Weighted cluster bounds for the Kondo lattice model on the comb at n = 3/4

Spin-½ electrons move on an infinite one-dimensional lattice with sites A and B in each cell. Each site i also has a localized spin ½, labelled i′. Each cell's bonds, with the far end's cell offset in brackets, are of two types:
  α (backbone): A–A(1), with t = 1
  β (teeth): A–B, with t = 0.5
Coordination numbers are 3 for A, and 1 for B.

  H = −Σ_bonds t T_ij + Σ_sites J_K S_i·S_i′,

with T_ij = Σ_σ (c†_iσ c_jσ + h.c.), n_i = n_i↑ + n_i↓ and S_i the spin at i. Here J_K = −8. There are n = 3/4 electrons per site, or 3/2 per cell, and e is the ground-state energy per site. How well do clusters of 2 to 5 sites, and stars, bound e from below?

Bounds are rounded outwards (lower ones down, upper ones up), and levels are rounded down unless marked “about”. Unless stated otherwise, gaps and percentages come from the printed numbers.

Single bonds. Sharing each site's terms equally among its bonds writes H − μ Σ n_i, with μ = −1.7, as a sum of two-site operators h.
  α, 1 per cell (1 = A, 2 = A): h = −T_12 − (8/3)(S_1·S_1′ + S_2·S_2′) + (17/30)(n_1 + n_2). With N = 0 to 4 electrons the lowest levels are 0, −1.1, −1.4394, 1/30 and 34/15.
  β, 1 per cell (1 = A, 2 = B): h = −0.5 T_12 − (8/3) S_1·S_1′ − 8 S_2·S_2′ + (17/30) n_1 + 1.7 n_2. The levels are 0, −0.2 − 0.1√26 ≥ −0.7100, −0.6989, 31/15 − (1/30)√1594 ≥ 0.7358 and 68/15.
A cell has ⟨Σ n_i⟩ = 1.5, so e ≥ [−1.4394 − 0.71 − 1.7 × 1.5]/2 = −2.3497.

Stars. Give each site its own terms, with μ = −1.5, and half of each of its bonds. Its neighbours then enter through a single orbital 2, with hopping ½√(Σt²).
  A: Σt² = 2 × 1² + 0.5², so h = −0.75 T_12 − 8 S_1·S_1′ + 1.5 n_1, with lowest levels 0, −0.25 − 0.25√10 ≥ −1.0406, −1.3468, 1.25 − 0.25√58 ≥ −0.6540 and 3 for N = 0 to 4.
  B: Σt² = 0.5², so h = −0.25 T_12 − 8 S_1·S_1′ + 1.5 n_1, with lowest levels 0, −0.25 − 0.25√2 ≥ −0.6036, −0.6673, 1.25 − 1.25√2 ≥ −0.5178 and 3 for N = 0 to 4.
So e ≥ [−1.3468 − 0.6673 − 1.5 × 1.5]/2 ≥ −2.1321.

Upper bounds come from trial states. Uncorrelated sites, filled at random so as to minimize just the on-site terms, have energy −1.5. A Fermi sea among frozen local spins in a doubled cell (a net spin of 0.37 per site, densities that differ by up to 0.15 on equivalent sites) gives e ≤ −1.8764. Matrix-product states of bond dimension 16, 40 and 100 give e ≤ −1.9172, −1.9231 and −1.9241. A gap is the distance from a lower bound to −1.9241, relative to the energy −1.5 + 1.9241 = 0.4241 gained over the uncorrelated sites.

Anderson's clusters. Averaging a ground state over the lattice's symmetries keeps its energy and gives equivalent terms equal means. So if a cluster operator h has the same total coefficient, for each type of term, as one cell of H − μ Σ n_i, then 2e − 1.5μ = ⟨h⟩, which is at least the lowest level λ of h over all sectors of particle number and Sᶻ. Each bound has its own best μ, and a cluster's means refer to a mixture of the lowest states of h with the right density. The table gives the lower bound on e when each total is shared equally, and when the shares are optimized. Sites are named by position, so B1 is site B of cell 1.
row | sites | shape | bonds | largest sector | equal weights | optimized | gap | seconds
(a) | A0 B0 A1 | path | 1α 1β | 56 | −2.1443 | −2.1387 | 51% | <0.1
(b) | A0 A1 B1 A2 | star | 2α 1β | 346 | −2.0462 | −2.0083 | 20% | 0.2
(c) | A0 A1 B1 A2 A3 | tree | 3α 1β | 2252 | −2.0491 | −1.9877 | 15% | 7
(d) | A0 B0 A1 B1 A2 | tree | 2α 2β | 2252 | −2.0255 | −1.9984 | 18% | 8
With equal weights (c) loses to some smaller cluster. Optimized, (b) with 4 sites beats every equal-weight row.

Number the sites as listed, from 1. Row (a) has bonds α 13, β 12. Its optimized weights, at μ = −1.71, round to
  h = −T_13 − 0.5 T_12 − 5.11 S_1·S_1′ − 2.89 S_3·S_3′ − 8 S_2·S_2′ + 1.08 n_1 + 0.63 n_3 + 1.71 n_2.
With 0, 1, 2, … electrons the lowest levels are about 0.00, −1.29, −1.713, −1.711, −0.01, 2.92, 6.84. The proved minimum gives e ≥ [−1.7126 − 1.71 × 1.5]/2 = −2.1388. A separate certificate, not shown, has less rounded coefficients, and its own minimum over all particle numbers gives −2.1387.

Row (b) has bonds α 12 24, β 23. In its certificate, at μ = −1.83, h is the sum over rows of the coefficient times the average of the operators.
operators | equal share | mean at equal shares (uncertified) | optimized coefficient, rounded
S_i·S_i′ on A, total −8:
  S_1·S_1′, S_4·S_4′ | 2/3 | 0.18 | −2.25
  S_2·S_2′ | 1/3 | 0.12 | −5.75
n_i on A, total 1.83:
  n_1, n_4 | 2/3 | 0.75 | 0.62
  n_2 | 1/3 | 0.74 | 1.21
The terms that leave no choice add −(T_12 + T_24)/2 − 0.5 T_23 − 8 S_3·S_3′ + 1.83 n_3.
The levels are about 0.00, −1.01, −1.273, −1.271, −1.15, −0.57, 0.44, 3.29, 7.32. The proved minimum gives e ≥ [−1.2730 − 1.83 × 1.5]/2 = −2.0090. A separate certificate with less rounded coefficients gives −2.0083. Equal weights let ⟨S_1·S_1′⟩ exceed ⟨S_2·S_2′⟩ by 0.06, and the optimum brings both to about 0.15.

Reweighting (b) gains 0.0379, or 31% of its gap at equal weights. By the unrounded bounds of separate runs, reweighting only S_i·S_i′ gives 23% of that gain and only n_i gives under 1%.

The gap 0.0842 of (b) splits among the terms of H by the difference of their uncertified means:
term | coefficient per site | mean in the bound | in the best trial state | part of the gap
T_ij on α bonds | −0.5 | 0.93206 | 0.75126 | 0.090
T_ij on β bonds | −0.25 | 0.59478 | 0.56789 | 0.007
S_i·S_i′ on A | −4 | 0.14896 | 0.14314 | 0.023
S_i·S_i′ on B | −4 | 0.19942 | 0.20851 | −0.036

Result: −1.9877 ≤ e ≤ −1.9241, a gap of 15%. The lower bound comes from row (c), by a separate certificate that is not shown. The best mean-field energy found, −1.8764, is too high by 0.0477 to 0.1113.